H in a magnetic field of 0.8 and in a tube of radius 5, m = −1: from a local energy fitted at a few configurations to a proof

An electron moves at distance r from a charge 1 fixed at the origin, and at distance ρ from the z axis. A magnetic field of strength 0.8 is parallel to z. In the symmetric gauge, and with spin left out, it adds 0.8²/8 times the squared distance from the axis, and 0.8/2 times the angular momentum about it. A hard wall confines it to ρ ≤ 5. E is the lowest level with angular momentum −1 about the z axis. In atomic units
  H = −∇²/2 + V, with V = −1/r − 2/5 + 2ρ²/25.
A large variational calculation gives E ≈ −0.017571 (computed). The task is to prove a lower bound without a basis set.

The configurations are 0 ≤ ρ ≤ r with ρ ≤ 5. The lowest state is unique and has no nodes beyond those that its symmetry forces, so it is χ times a function of r and ρ, where χ = x − iy. As ∇²χ = 0, ∇²(χf) = χΔf, where Δf = ∇²f + 2∇χ·∇f/χ. Then
  |∇r|² = 1, |∇ρ|² = 1, ∇r·∇ρ = ρ/r, Δr = 4/r, Δρ = 3/ρ.

The local energy of φ = χ exp(−S) is
  W = Hφ/φ = V + ΔS/2 − |∇S|²/2.
For any state ψ of this form, integration by parts gives ⟨ψ|H − W|ψ⟩ = ∫|∇ψ − ψ∇φ/φ|²/2 ≥ 0, so E ≥ inf W (Barta's inequality). Here S must be finite inside the region. It may have cusps, but no kink across a surface, which would add a delta function to W. It is easy to choose the coefficients that maximize the lowest W on a sample of configurations, but that proves nothing, since the optimum tends to push W down wherever it is not sampled. So minimize W numerically to find a counterexample, a simple configuration where W is lower, add it to the sample, and optimize again. The coefficients are rounded one at a time, optimizing the rest again. Rounding can lower W a little. The final bound is a round number just below inf W, and its gap to E comes from the printed numbers. Where W can diverge, the constraint is that its leading coefficient is not negative. Limits are for ε → 0⁺.

Take S = αr + β ln(25 − ρ²) + γr²ρ²/(2 + r²) + δ ln(1 + ρ²) + ηr²/(5 + r²), for which
  ∂S/∂r = α + 2γrρ²/(2 + r²) − 2γr³ρ²/(2 + r²)² + 2ηr/(5 + r²) − 2ηr³/(5 + r²)²,
  ∂S/∂ρ = 2δρ/(1 + ρ²) + 2γr²ρ/(2 + r²) − 2βρ/(25 − ρ²),
  ΔS = 4α/r + 8δ/(1 + ρ²) − 4δρ²/(1 + ρ²)² + 8γr²/(2 + r²) + 18γρ²/(2 + r²) − 26γr²ρ²/(2 + r²)² + 8γr⁴ρ²/(2 + r²)³ − 8β/(25 − ρ²) − 4βρ²/(25 − ρ²)² + 10η/(5 + r²) − 18ηr²/(5 + r²)² + 8ηr⁴/(5 + r²)³.
The last three terms of S were picked by scanning about 40 simple ones, with constants sized from the variational wave function. That scan already optimized S over all configurations, and proved E ≥ −0.0328 with
  S = 0.7097r − 0.338 ln(25 − ρ²) + 0.108r²ρ²/(2 + r²) + 0.08 ln(1 + ρ²) − 0.5r²/(5 + r²).
Here the coefficients are found again from a sample, and the known optimum's gap to E sets how finely to round, and when to stop.

Begin with a sample of typical configurations, drawn at random from the variational wave function and moved to the nearest points of a coarse grid:
  r = 2, ρ = 1.5 (at 49° to the axis): W ≈ −0.72 + α − 0.1845β + 3.458γ + 0.8047δ + 0.1989η − (0.7071α − 0.06993β + 1.414γ + 0.4895δ + 0.1746η)² − (0.06168β − 0.9354γ − 0.4317δ)²
  r = 1.6, ρ = 1.5 (at 70° to the axis): W ≈ −0.845 + 1.25α − 0.1845β + 3.707γ + 0.8047δ + 0.3189η − (0.7071α − 0.08742β + 1.606γ + 0.6119δ + 0.198η)² − (0.03245β − 0.4144γ − 0.2271δ)²
  r = 2.5, ρ = 1 (at 24° to the axis): W ≈ −0.72 + 0.8α − 0.17014β + 3.2057γ + 1.5δ + 0.10974η − (0.70711α − 0.02357β + 0.53244γ + 0.28284δ + 0.13968η)² − (0.054006β − 0.98193γ − 0.64807δ)²
  r = 1, ρ = 1 (perpendicular to the axis): W ≈ −1.32 + 2α − 0.1701β + 3.037γ + 1.5δ + 0.6019η − (0.7071α − 0.05893β + 0.7857γ + 0.7071δ + 0.1964η)²
  r = 2.5, ρ = 1.5 (at 37° to the axis): W ≈ −0.62 + 0.8α − 0.1845β + 3.425γ + 0.8047δ + 0.1097η − (0.7071α − 0.05595β + 1.198γ + 0.3916δ + 0.1397η)² − (0.0746β − 1.286γ − 0.5222δ)²
  r = 4.5, ρ = 3.5 (at 51° to the axis): W ≈ 0.3578 + 0.4444α − 0.4644β + 3.906γ + 0.1623δ + 0.01405η − (0.7071α − 0.3019β + 3.819γ + 0.2906δ + 0.04991η)² − (0.244β − 2.831γ − 0.2348δ)²

Round 1. The best coefficients for the sample are about η = 0.2, δ = −0.02, γ = 0.23, β = 0.9 and α = 0.4494, and the lowest W in it is then −0.0070. That is above the computed E, so W must be lower somewhere else.
A counterexample is r = 5, ρ = 5 − ε (at the wall, perpendicular to the axis), where
  ε²W → −β²/2 − β/2.
With these coefficients that is −0.86, so W → −∞. Add it to the sample.

Round 2. The best coefficients for the sample are about η = −0.009, δ = −0.0088, γ = 0.167, β = −0.013 and α = 0.537, and the lowest W in it is then −0.0089. That is above the computed E, so W must be lower somewhere else.
A counterexample is r = 0.5, ρ = 0 (along the axis), where
  W ≈ −2.4 + 4α − 0.16β + 0.444γ + 4δ + 0.872η − (0.707α + 0.128η)².
With these coefficients that is −0.362. Add it to the sample.

Round 3. The best coefficients for the sample are about η = −0.47, δ = 0.038, γ = 0.145, β = −0.009 and α = 0.692, and the lowest W in it is then −0.0102. That is above the computed E, so W must be lower somewhere else.
A counterexample is r = 1, ρ = 0 (along the axis), where
  W = −α²/2 − 5αη/18 − 25η²/648 + 2α − 4β/25 + 4γ/3 + 4δ + 65η/108 − 7/5.
With these coefficients that is −0.1097. Add it to the sample.

Round 4. The best coefficients for the sample are about η = −0.35, δ = 0.074, γ = 0.15, β = −0.023 and α = 0.622, and the lowest W in it is then −0.0106. That is above the computed E, so W must be lower somewhere else.
A counterexample is r = 4, ρ = 4 (perpendicular to the axis), where
  W ≈ 0.63 + 0.5α − 0.8395β + 4.093γ + 0.1246δ + 0.02214η − (0.7071α − 0.6285β + 5.587γ + 0.3328δ + 0.06414η)².
With these coefficients that is −0.1000. Add it to the sample.

Round 5. The best coefficients for the sample are about η = −0.94, δ = 0.122, γ = 0.121, β = −0.004 and α = 0.8307, and the lowest W in it is then −0.0148. That is above the computed E, so W must be lower somewhere else.
A counterexample is r = 4101.5, ρ = 1.5 (at 0° to the axis), where
  W ≈ −0.22024 + 0.00048763α − 0.18452β + 4γ + 0.80473δ + 0.000000000000017668η − (0.70711α − 0.000034101β + 0.00077581γ + 0.00023871δ + 0.00000000010248η)² − (0.093245β − 2.1213γ − 0.65271δ)².
With these coefficients that is −0.0955. Add it to the sample.

Round 6. The best coefficients for the sample are about η = −0.75, δ = 0.123, γ = 0.1285, β = 0 and α = 0.755, and the lowest W in it is then −0.0169.
A counterexample is r = 3, ρ = 3 (perpendicular to the axis), where
  W ≈ −0.013333 + 0.66667α − 0.32031β + 4.1247γ + 0.22δ + 0.061953η − (0.70711α − 0.26517β + 4.1024γ + 0.42426δ + 0.10823η)².
With these coefficients that is −0.0645. Add it to the sample.

Round 7. The best coefficients for the sample are about η = −0.55, δ = 0.056, γ = 0.111, β = −0.32 and α = 0.726, and the lowest W in it is then −0.0271.
A counterexample is r = 1.1, ρ = 0.7 (at 40° to the axis), where
  W ≈ −1.2699 + 1.8182α − 0.16483β + 2.2204γ + 2.2431δ + 0.54722η − (0.70711α − 0.025702β + 0.38542γ + 0.4228δ + 0.20169η)² − (0.031156β − 0.28785γ − 0.51251δ)².
With these coefficients that is −0.0587. Add it to the sample.

Round 8. The best coefficients for the sample are about η = −0.6, δ = 0.083, γ = 0.107, β = −0.34 and α = 0.731, and the lowest W in it is then −0.0277.
A counterexample is r = 4.4, ρ = 4.4 (perpendicular to the axis), where
  W ≈ 0.92153 + 0.45455α − 1.9265β + 4.0816γ + 0.10306δ + 0.015344η − (0.70711α − 1.1033β + 6.168γ + 0.30563δ + 0.05243η)².
With these coefficients that is −0.0449. Add it to the sample.

Round 9. The best coefficients for the sample are about η = −0.61, δ = 0.086, γ = 0.11, β = −0.28 and α = 0.7318, and the lowest W in it is then −0.0280.
A counterexample is r = 1.2, ρ = 1 (at 56° to the axis), where
  W ≈ −1.15333 + 1.66667α − 0.170139β + 2.91252γ + 1.5δ + 0.494964η − (0.707107α − 0.0491046β + 0.78015γ + 0.589256δ + 0.204595η)² − (0.0325723β − 0.327238γ − 0.390868δ)².
With these coefficients that is −0.0395. Add it to the sample.

Round 10. The best coefficients for the sample are about η = −0.62, δ = 0.104, γ = 0.104, β = −0.345 and α = 0.735, and the lowest W in it is then −0.0300.
A counterexample is r = 1/ε + 1.3, ρ = 1.3 (far away, along the axis), where
  W tends to about −0.2648 − 0.17782β + 4γ + 1.0199δ − (0.70711α)² − (0.078871β − 1.8385γ − 0.68345δ)².
With these coefficients that is −0.0353. Add it to the sample.

Round 11. The best coefficients for the sample are about η = −0.6, δ = 0.103, γ = 0.105, β = −0.34 and α = 0.728, and the lowest W in it is then −0.0301.
A counterexample is r = 2.5, ρ = 2 (at 53° to the axis), where
  W ≈ −0.48 + 0.8α − 0.2086β + 3.732γ + 0.48δ + 0.1097η − (0.7071α − 0.1077β + 2.13γ + 0.4525δ + 0.1397η)² − (0.08081β − 1.286γ − 0.3394δ)².
With these coefficients that is −0.0346. Add it to the sample.

Round 12. The best coefficients for the sample are about η = −0.48, δ = 0.066, γ = 0.11, β = −0.317 and α = 0.7148, and the lowest W in it is then −0.0313.
A counterexample is r = 1.2, ρ = 0.9 (at 49° to the axis), where
  W ≈ −1.16853 + 1.66667α − 0.168126β + 2.67728γ + 1.71545δ + 0.494964η − (0.707107α − 0.0394623β + 0.631922γ + 0.5274δ + 0.204595η)² − (0.0348025β − 0.352412γ − 0.465123δ)².
With these coefficients that is −0.0349. Add it to the sample.

Round 13. The best coefficients for the sample are about η = −0.54, δ = 0.08, γ = 0.11, β = −0.3 and α = 0.722, and the lowest W in it is then −0.0320.
A counterexample is r = 2.7, ρ = 2.7 (perpendicular to the axis), where
  W ≈ −0.1872 + 0.7407α − 0.2723β + 4.129γ + 0.2704δ + 0.08697η − (0.7071α − 0.2156β + 3.641γ + 0.4606δ + 0.1264η)².
With these coefficients that is −0.0336. Add it to the sample.

Round 14. The best coefficients for the sample are about η = −0.53, δ = 0.079, γ = 0.108, β = −0.326 and α = 0.721, and the lowest W in it is then −0.0320.
No configuration is much lower now. With S = 0.721r − 0.326 ln(25 − ρ²) + 0.108r²ρ²/(2 + r²) + 0.079 ln(1 + ρ²) − 0.53r²/(5 + r²), the inequality W ≥ −0.033, with its denominators cleared, was verified rigorously for all configurations by Bernstein subdivision. That proves E ≥ −0.033, which leaves a gap of 0.015 to the computed E. This bound is worse than the −0.0328 that the scan had already proved. Without rounding, the lowest W in the sample could reach −0.0319 (computed). So no coefficients can give more than about that, and the rest of the gap needs more terms.